How low can the energy of C₂F₆ go?

66 nonrelativistic electrons move in the continuum among 8 fixed point nuclei: six of charge 9 and two of charge 6. All Coulomb terms are included. E is the infimum of the ground-state energy, in hartrees, over all positions of the nuclei. Bound it by hand.

Final and intermediate bounds are rounded outwards (lower ones down, upper ones up), with the constant K rounded down. Gaps come from the printed bounds.

1. The united atom. Drop every repulsion, and give a nucleus of charge Z the share Z/66 of the kinetic energy. The Hamiltonian becomes an average of bare atoms of charge 66, whose shells fill as 2, 8, 18, 32, 6:
E ≥ −2178·(2 + 8/4 + 18/9 + 32/16 + 6/25) ≥ −17947.

2. The nearest nucleus. The potential is linear in each nuclear charge, so at worst each is 0 or 9. By Baxter's inequality the whole potential energy is at least −Σ 19/dᵢ, where dᵢ is electron i's distance from the nearest nucleus. The kinetic energy at density ρ is at least K∫ρ^(5/3) (Lieb–Thirring), with K = 2.23 (Frank, Hundertmark, Jex and Nam), and Kρ^(5/3) − Wρ ≥ −cW₊^(5/2) with c = 0.4(0.6/K)^(3/2). Here c ≤ 0.0559. For W = 19/d − 19/0.44, ∫W₊^(5/2) ≤ 8·(5π²/4)·19^(5/2)·√0.44 ≤ 103100, so
E ≥ −0.0559·103100 − 66·19/0.44 ≥ −8614.

3. Teller's theorem. By Lieb and Oxford, Σ 1/rᵢⱼ averages at least the Hartree energy D less 1.68∫ρ^(4/3). Since 1.68ρ^(4/3) ≤ 0.26ρ^(5/3) + 0.84²ρ/0.26, that costs 0.84²·66/0.26 ≤ 179.2 and leaves K = 1.97, with c ≤ 0.0673. What remains is a Thomas–Fermi functional, in which atoms never bind, so each nucleus can be treated alone. The tangent to D at a cloud that screens Z/r to W = Z/(r(1 + ar)²) costs 0.4Z²a, and ∫W^(5/2) = (35π²/32)Z^(5/2)/√a.
F, with a = 2: 0.4·9²·2 + 0.0673·(35π²/32)·9^(5/2)/√2 ≤ 189.7
C, with a = 1.7: 0.4·6²·1.7 + 0.0673·(35π²/32)·6^(5/2)/√1.7 ≤ 73.62
So E ≥ −6·189.7 − 2·73.62 − 179.2 ≥ −1465.

4. Separate atoms as the trial state. For this bound, take the fillings 1s² 2p⁶ 2s¹ and 1s² 2p⁴, which needn't be the atom's own. Average over determinants and drop exchange. By Newton's theorem each pair repels by at most ⟨1/r⟩ of its later member, so each subshell sees a point charge Z* and can be hydrogenic. Within a nodeless one there is a further factor 1 − C(4n, 2n)/16ⁿ, at most 5/8 for 1s and 0.73 for 2p. Some combination of hydrogenic 1s and 2s is orthogonal to the 1s already chosen, and serves as 2s with energy at most −Z*²/8.
F 1s²: Z* = 9 − 5/16 = 8.6875, energy −2·8.6875²/2 ≤ −75.47
F 2p⁶: Z* = 9 − 2 − 2.5·0.73 = 5.175, energy −6·5.175²/8 ≤ −20.08
F 2s¹: Z* = 9 − 8 = 1, energy −1²/8 ≤ −0.12
C 1s²: Z* = 6 − 5/16 = 5.6875, energy −2·5.6875²/2 ≤ −32.34
C 2p⁴: Z* = 6 − 2 − 1.5·0.73 = 2.905, energy −4·2.905²/8 ≤ −4.21
Adding the atoms, E ≤ −6·95.67 − 2·36.55 ≤ −647.

Result: −1465 ≤ E ≤ −647. Relative to the trial state's total binding, 647, the gaps are 2674% (united atom), 1231% (Baxter and Lieb–Thirring) and 126% (Teller).